Lower bounds from spin-reflection positivity for a Möbius ladder with 6 rungs in the attractive Hubbard model

The 12 sites have one orbital each, and the 18 bonds are 1–2–…–12, 1–7, 1–12, 2–8, 3–9, 4–10, 5–11 and 6–12. The Hamiltonian is H = −t Σ hᵢⱼ + U Σ nᵢ↑nᵢ↓, where hᵢⱼ = Σσ (c†ᵢσ cⱼσ + h.c.) hops along a bond. Here t = 1 and U = −1, so energies are in units of t.

E(N) is the lowest energy of this finite lattice model with N electrons. We certify E(6) and its even neighbours.

Bounds are rounded outwards (lower ones down, upper ones up, after a tiny safety margin that can shift even round values), unless marked ≈. Differences and percentages come from the printed numbers, and errors marked < are rounded up.

Every multiplet of 6 electrons has a state with three of each spin. Its amplitudes form a 220×220 matrix W, indexed by the up and down occupations a and b. H acts as L(W) = TW + WT + D∘W, where T is the one-body operator for three spinless fermions, ∘ multiplies entries and D(a, b) = −a·b. So D is minus a Gram matrix.

Replacing a Hermitian W by |W| can't raise that term and changes no other, so some lowest state has W₀ ⪰ 0 (Lieb). If W ≻ 0 and L(W) ⪰ eW, then E(6) tr(W₀W) = tr(W₀L(W)) ≥ e tr(W₀W). This matrix form of Barta's bound needs only 220×220 factorizations for 48,400 amplitudes. The one-electron levels are −3, −2 (twice), −0.732 (twice), 0 (twice), 1 (three times) and 2.732 (twice). W = 1 has L(W) = 2T − 3, so the lowest three give e ≈ 2×(−7.000) − 3 = −17.000. The best determinant found gives −14.74999 and a converged Lanczos vector −14.84845. Errors below are measured from the latter, as shares of the correlation energy between the two, 0.09846.

The matrix exp(−βT) is a number-projected BCS state, and multiplying its entries by exp(−gD), a Gutzwiller factor, keeps it positive. With tr W² = 1 and δ = 10⁻⁷ added to the diagonal, the largest e and the Rayleigh quotient bracket E(6) (a dash is below −100):

β | g = 0 | g = 0.05 | g = 0.1 | g = 0.2 | g = 0.3
0.3 | [−15.71, −9.9] | [−15.74, −9.7] | [−15.78, −9.5] | [−15.85, −9.0] | [−16.0, −8.6]
0.5 | [−15.33, −12.2] | [−15.37, −12.0] | [−15.40, −11.8] | [−15.47, −11.4] | [−15.54, −11.0]
0.7 | [−17.2, −13.3] | [−15.15, −13.2] | [−15.19, −13.1] | [−15.25, −12.8] | [−15.32, −12.4]
1.5 | [–, −14.67] | [−37, −14.69] | [−16.5, −14.69] | [−14.945, −14.63] | [−15.01, −14.49]
3 | [–, −14.762] | [−50, −14.804] | [−33, −14.830] | [−29, −14.833] | [−26, −14.765]
10 | [–, −14.750] | [–, −14.793] | [–, −14.821] | [–, −14.829] | [–, −14.768]

The best lower bound here, at β = 1.5 and g = 0.2, errs by 98%, and the best upper bound, at β = 3 and g = 0.2, by 16%. The latter state's own lower bound is worse than that of W = 1. Lanczos vectors grown from W = 1 needn't be positive, so δ is tuned for their lower bounds.

steps | least eigenvalue of W | δ | E(6) ≥ | error | E(6) ≤ | error
4 | −0.03 | 0.1 | −15.64 | 804% | −12.325 | >1000%
8 | −0.01 | 0.1 | −15.06 | 215% | −14.737 | 113%
12 | −5×10⁻⁴ | 0.01 | −14.871 | 23% | −14.84804 | 0.42%
16 | −9×10⁻⁶ | 0.001 | −14.8507 | 2.3% | −14.84845 | <0.02%

After 45 Lanczos steps, W's eigenvalues begin 0.989, 0.066, 0.066, 0.056 and 0.051. With δ = 10⁻⁷ it proves −14.84846 ≤ E(6) ≤ −14.84845, in 0.07 s. Other sectors go the same way.

N | size of W | free electrons | E(N) ≥ | E(N) ≤ | E(N) − E(N − 2)
2 | 12 | −6.000 | −6.1026 | −6.1025 | –
4 | 66 | −10.000 | −10.4899 | −10.4898 | [−4.3874, −4.3872]
6 | 220 | −14.000 | −14.8485 | −14.8484 | [−4.3587, −4.3585]
8 | 495 | −15.464 | −17.0413 | −17.0412 | [−2.1929, −2.1927]
10 | 792 | −16.928 | −19.2022 | −19.2021 | [−2.1610, −2.1608]

So at N = 6 the next pair costs 2.1656 to 2.1660 more than the last, against 2.536 for free electrons.